A rank-one comparison for the transverse-field Ising model on a graph of six sites and six bonds

Each site has a spin ½ with Pauli matrices X, Y, Z, and a string is a product of these. Enclose the lowest eigenvalue E₀ of
  (a) H = 2Z₁Z₂ + 2Z₂Z₃ + Z₂Z₄ + Z₂Z₅ + Z₄Z₆ + Z₅Z₆ − 2X₁ − 2X₂ − 2X₃ − 2X₄ − 2X₅ − 3X₆
  (b) H = −2Z₁Z₂ − 2Z₂Z₃ − Z₂Z₄ − Z₂Z₅ − Z₄Z₆ − Z₅Z₆ − 4X₁ − 3X₂ − 4X₃ − 3X₄ − 3X₅ − 4X₆
  (c) H = −2Z₁Z₂ − 2Z₂Z₃ − 2Z₂Z₄ − 2Z₂Z₅ − Z₄Z₆ − Z₅Z₆ − 5X₁ − 4X₂ − 5X₃ − 4X₄ − 4X₅ − 4X₆

Bounds, including intermediate ones, are rounded outwards (lower ones down, upper ones up). Percentages come from the rounded numbers as printed.

(a) Write H = T + V, with T the field. Flipping all spins changes neither. In the Z basis and in binary order from all up, with the first spin kept up, V = 8, 4, 4, 4, 4, 4, 0, 4, 4, 0, 0, 0, 0, 0, −4, 0, −4, −8, −4, −4, −4, −4, −4, 0, 0, −4, 0, 0, 0, 0, 0, 4. Adding the two minima gives E₀ ≥ −13 − 8 = −21.

By Perron–Frobenius the ground state is even under that flip, and an even excitation of T's ground state φ reverses at least two X's. In the even sector, T's lowest level is −13 and its next is Δ = 2(2 + 2) = 8 higher, so there T ≥ −5 − 8|φ⟩⟨φ|. With D = V + 9.8, this gives H + 14.8 ≥ D − Δ|φ⟩⟨φ|. As D is positive, the right side is nonnegative just when ⟨φ|D⁻¹|φ⟩ ≤ 1/Δ, and φ weights all configurations equally. Counting equal values of V together, 32⟨φ|D⁻¹|φ⟩ is
  1/1.8 + 8/5.8 + 14/9.8 + 8/13.8 + 1/17.8 ≤ 3.9994 ≤ 32/8,
which proves E₀ ≥ −14.8.

For an upper bound, start from the state with X₁ = X₂ = X₃ = X₄ = X₅ = X₆ = 1. With c = cos θ and s = sin θ, U = exp(iθG/2) has U†PU = cP + i·sPG if P anticommutes with G. Apply U in turn for
  G = Z₂Y₃, c₁ = 15/17, s₁ = −8/17
  G = Y₁Z₂, c₂ = 15/17, s₂ = −8/17
  G = Z₂Y₄, c₃ = 24/25, s₃ = −7/25
  G = Z₂Y₅, c₄ = 24/25, s₄ = −7/25
Only products of the fixed strings have nonzero means in the starting state, so ⟨Z₁Z₂⟩ = s₂ = −8/17, ⟨Z₂Z₃⟩ = s₁ = −8/17, ⟨Z₂Z₄⟩ = s₃ = −7/25, ⟨Z₂Z₅⟩ = s₄ = −7/25, ⟨Z₄Z₆⟩ = ⟨Z₅Z₆⟩ = 0, ⟨X₁⟩ = c₂ = 15/17, ⟨X₂⟩ = c₁c₂c₃c₄ = 5184/7225, ⟨X₃⟩ = c₁ = 15/17, ⟨X₄⟩ = c₃ = 24/25, ⟨X₅⟩ = c₄ = 24/25, ⟨X₆⟩ = 1. This gives ⟨H⟩ = 2·(−8/17) + 2·(−8/17) − 7/25 − 7/25 − 2·(15/17) − 2·(5184/7225) − 2·(15/17) − 2·(24/25) − 2·(24/25) − 3 ≤ −14.2467.

Hence −14.8 ≤ E₀ ≤ −14.2467, a gap of 44% of the trial energy's depth below the lowest level of the field alone (at −13). Numerically (uncertified) E₀ ≈ −14.5344, so the upper bound has 52% of the slack.

(b) Now V = −8, −4, −4, −4, −4, −4, 0, −4, −4, 0, 0, 0, 0, 0, 4, 0, 4, 8, 4, 4, 4, 4, 4, 0, 0, 4, 0, 0, 0, 0, 0, −4. Adding the two minima gives E₀ ≥ −21 − 8 = −29.

In the even sector, T's lowest level is −21 and its next is Δ = 2(3 + 3) = 12 higher, so there T ≥ −9 − 12|φ⟩⟨φ|. With D = V + 13.07, this gives H + 22.07 ≥ D − Δ|φ⟩⟨φ|. Then 32⟨φ|D⁻¹|φ⟩ is
  1/5.07 + 8/9.07 + 14/13.07 + 8/17.07 + 1/21.07 ≤ 2.6666 ≤ 32/12,
which proves E₀ ≥ −22.07.

For an upper bound, take these blocks side by side (unnormalized, with Z = 1 on ↑):
  5|↑↑↑⟩ + 4|↑↑↓⟩ + 3|↑↓↑⟩ + 4|↑↓↓⟩ + 4|↓↑↑⟩ + 3|↓↑↓⟩ + 4|↓↓↑⟩ + 5|↓↓↓⟩ on sites 1, 2 and 3, with ⟨X₁⟩ = ⟨X₃⟩ = 32/33, ⟨X₂⟩ = 31/33, ⟨Z₂⟩ = 0, ⟨Z₁Z₂⟩ = ⟨Z₂Z₃⟩ = 8/33
  7|↑↑↑⟩ + 5|↑↑↓⟩ + 6|↑↓↑⟩ + 6|↑↓↓⟩ + 6|↓↑↑⟩ + 6|↓↑↓⟩ + 5|↓↓↑⟩ + 7|↓↓↓⟩ on sites 4, 5 and 6, with ⟨X₄⟩ = ⟨X₅⟩ = 72/73, ⟨Z₄⟩ = ⟨Z₅⟩ = 0, ⟨X₆⟩ = 71/73, ⟨Z₄Z₆⟩ = ⟨Z₅Z₆⟩ = 12/73
A term's mean is the product of its parts' means in the blocks. This gives ⟨H⟩ = −2·(8/33) − 2·(8/33) − 12/73 − 12/73 − 4·(32/33) − 3·(31/33) − 4·(32/33) − 3·(72/73) − 3·(72/73) − 4·(71/73) ≤ −21.6824.

Hence −22.07 ≤ E₀ ≤ −21.6824, a gap of 57% of the trial energy's depth below the lowest level of the field alone (at −21). Numerically E₀ ≈ −21.9016, so the upper bound has 57% of the slack.

(c) Now V = −10, −6, −4, −4, −4, −4, 2, −2, −6, −2, 0, 0, 0, 0, 6, 2, 6, 10, 4, 4, 4, 4, 2, −2, 2, 6, 0, 0, 0, 0, −2, −6. Adding the two minima gives E₀ ≥ −26 − 10 = −36.

In the even sector, T's lowest level is −26 and its next is Δ = 2(4 + 4) = 16 higher, so there T ≥ −10 − 16|φ⟩⟨φ|. With D = V + 17.21, this gives H + 27.21 ≥ D − Δ|φ⟩⟨φ|. Then 32⟨φ|D⁻¹|φ⟩ is
  1/7.21 + 3/11.21 + 4/13.21 + 4/15.21 + 8/17.21 + 4/19.21 + 4/21.21 + 3/23.21 + 1/27.21 ≤ 1.9998 ≤ 32/16,
which proves E₀ ≥ −27.21.

For an upper bound, start from the state with X₁ = X₂ = X₃ = X₄ = X₅ = X₆ = 1. Apply U in turn for
  G = Y₂Z₅, c₁ = 24/25, s₁ = 7/25
  G = Z₂Y₄, c₂ = 24/25, s₂ = 7/25
  G = Z₂Y₃, c₃ = 24/25, s₃ = 7/25
  G = Y₁Z₂, c₄ = 24/25, s₄ = 7/25
Then ⟨Z₁Z₂⟩ = s₄ = 7/25, ⟨Z₂Z₃⟩ = s₃ = 7/25, ⟨Z₂Z₄⟩ = s₂ = 7/25, ⟨Z₂Z₅⟩ = s₁ = 7/25, ⟨Z₄Z₆⟩ = ⟨Z₅Z₆⟩ = 0, ⟨X₁⟩ = c₄ = 24/25, ⟨X₂⟩ = c₁c₂c₃c₄ = 331776/390625, ⟨X₃⟩ = c₃ = 24/25, ⟨X₄⟩ = c₂ = 24/25, ⟨X₅⟩ = c₁ = 24/25, ⟨X₆⟩ = 1. This gives ⟨H⟩ = −2·(7/25) − 2·(7/25) − 2·(7/25) − 2·(7/25) − 5·(24/25) − 4·(331776/390625) − 5·(24/25) − 4·(24/25) − 4·(24/25) − 4 ≤ −26.9173.

Hence −27.21 ≤ E₀ ≤ −26.9173, a gap of 32% of the trial energy's depth below the lowest level of the field alone (at −26). Numerically E₀ ≈ −27.1143, so the upper bound has 67% of the slack.